Grand potential of free fermions on the hyperkagome lattice at T = 1

The infinite hyperkagome lattice has sites A to F in each cell (r₁,r₂,r₃). The bonds are A–B(1,0,0), A–C, A–D, A–F(0,0,−1), B–C, B–E, B–F(−1,0,−1), C–D, C–E, D–E(0,−1,0), D–F, E–F(0,1,0) and their translates, where a bare letter means cell 0. Spinless fermions hop with the one-particle matrix h, whose elements are −1 on every bond, with site energies 2 on A and 0 on B, C, D, E, F measured from the chemical potential. With Boltzmann's constant 1, bound W = 1/6 − T ln 2 − Ω, where Ω is the grand potential per site.

Bounds are rounded outwards (lower ones down, upper ones up), and the gaps between them come from the printed numbers.

Over h's eigenvalues ε, Ω = ⟨ε⟩/2 − T⟨ln 2cosh(ε/2T)⟩. So W is the mean of g(x) = ln cosh((1/2)√x) over the spectrum of x = h². As a sum of T ln(1 + x/ν²) over Matsubara frequencies ν, g has derivatives of alternating sign. The absolute entries of h map the site weights (2, 1, 1, 1, 1, 1) to (8, 5, 5, 5, 4, 5), at most 5 times as much, so x ≤ 25.

Summing the squares in a row of hᵏ gives the diagonal of h²ᵏ.
At A, h²: 2² + 4×1² = 8; h⁴: 8² + 12×1² = 76; h⁶: 20² + 4×9² + 16×1² = 740; h⁸: 76² + 12×11² + 48×1² = 7276.
At B, C, D and F, h²: 4×1² = 4; h⁴: 4² + 12×1² = 28; h⁶: 9² + 2×7² + 5² + 6×2² + 16×1² = 244; h⁸: 28² + 15² + 13² + 7×11² + 3×9² + 7×3² + 41×1² = 2372.
At E, h²: 4×1² = 4; h⁴: 4² + 12×1² = 28; h⁶: 4×7² + 4² + 4×2² + 16×1² = 244; h⁸: 28² + 4×13² + 4×11² + 4×9² + 8×3² + 40×1² = 2380.

For k = 0, 1, …, the moments mₖ = ⟨xᵏ⟩ begin 1, 14/3, 36, 980/3, 9572/3, 32408, 337924, 10802428/3. The means of (25 − x)xᵏ begin 61/3, 242/3, 1720/3, 4976, 142076/3, 472276.

A Gauss, Radau or Lobatto rule replaces the spectrum by a few weighted nodes with the same moments up to order K, fixing none, one or both ends of x's range as nodes. The others are the roots of a polynomial that is orthogonal under the weight which vanishes at those ends. The rule integrates a Hermite interpolant of g, whose remainder has one sign, so rules with a node at 0 give lower bounds and the others upper bounds.
K = 1: Lobatto gives (61/75) g(0) + (14/75) g(25), so W ≥ 0.338.
   Gauss gives g(14/3), so W ≤ 0.497.
K = 2: Radau gives (32/81) g(0) + (49/81) g(54/7), so W ≥ 0.457.
   Radau gives 0.9667 g(242/61) + (128/3849) g(25) ≈ 0.4163 + 0.0603, so W ≤ 0.477.
K = 3: Lobatto gives 0.3593 g(0) + 0.63432 g(860/121) + 0.006331 g(25) ≈ 0 + 0.44850 + 0.01148, so W ≥ 0.4599.
   Gauss, from the roots of 32x² − 357x + 514, gives 0.617462 g(1.69831) + 0.38254 g(9.4579) ≈ 0.12274 + 0.34034, so W ≤ 0.4631.
K = 4: Radau, from the roots of 257x² − 3521x + 9172, gives 0.217255 g(0) + 0.495082 g(3.49811) + 0.287663 g(10.2023) ≈ 0 + 0.19076 + 0.27158, so W ≥ 0.46234.
   Radau, from the roots of 11589x² − 123592x + 163544, gives 0.5898823 g(1.547936) + 0.4091945 g(9.11666) + 0.0009232000 g(25) ≈ 0.107456 + 0.353634 + 0.001674, so W ≤ 0.46277.
K = 5: Lobatto, from the roots of 81772x² − 1088279x + 2690692, gives 0.2052 g(0) + 0.4898932 g(3.281582) + 0.304737 g(10.0271) + 0.0001364 g(25) ≈ 0 + 0.178303 + 0.283837 + 0.000247, so W ≥ 0.462387.
   Gauss, from the roots of 2989x³ − 49421x² + 201173x − 136058, gives 0.40541 g(0.84139) + 0.3594814 g(5.114022) + 0.235106 g(10.5789) ≈ 0.041223 + 0.192929 + 0.228302, so W ≤ 0.462454.
K = 6: Radau, from the roots of 68029x³ − 1502021x² + 9746573x − 16558778, gives 0.1766 g(0) + 0.44202 g(2.6538) + 0.2557066 g(8.095208) + 0.125651 g(11.3301) ≈ 0 + 0.132808 + 0.200973 + 0.128642, so W ≥ 0.462423.
   Radau, from the roots of 20708267x³ − 325386883x² + 1212357379x − 702591094, gives 0.36738 g(0.70800) + 0.37512 g(4.6101) + 0.2574604 g(10.39478) + 3.905×10⁻⁵ g(25) ≈ 0.031597 + 0.184145 + 0.246627 + 0.000071, so W ≤ 0.462440.

Gaps are relative to the last row's midpoint, W ≈ 0.462.
K | W ≥ | W ≤ | gap/W
6 | 0.462423 | 0.462440 | 0.0037%
7 | 0.4624253 | 0.4624282 | 0.00063%
8 | 0.46242736 | 0.46242786 | 0.00011%
9 | 0.462427428 | 0.462427519 | 2.0×10⁻⁵%
These rules and 14 exact moments took 1 s. The high-temperature series begins 7/12 − 3/16 + 49/432 − 40681/483840 ≈ 0.4252. Over a range of T, K = 8 gives:
T | W ≥ | W ≤
4 | 0.143009 | 0.143010
2 | 0.271227 | 0.271228
1 | 0.462427 | 0.462428
1/2 | 0.65907 | 0.65922
1/4 | 0.7950 | 0.7980

Now reverse the hopping's sign on the C–E bonds.
At A, h²: 2² + 4×1² = 8; h⁴: 8² + 12×1² = 76; h⁶: 20² + 4×9² + 4×2² + 16×1² = 756.
At B and C, h²: 4×1² = 4; h⁴: 4² + 12×1² = 28; h⁶: 9² + 2×7² + 5² + 4×2² + 16×1² = 236.
At D and F, h²: 4×1² = 4; h⁴: 4² + 12×1² = 28; h⁶: 9² + 2×7² + 5² + 2×2² + 16×1² = 228.
At E, h²: 4×1² = 4; h⁴: 4² + 12×1² = 28; h⁶: 4×7² + 4×2² + 16×1² = 228.
The moments become 1, 14/3, 36, 956/3, 8996/3, 87764/3, …, first differing at m₃. With the same K for both models, it takes K = 4 to prove that this raises Ω, by W ≤ 0.46199 against the old bound, W ≥ 0.46234.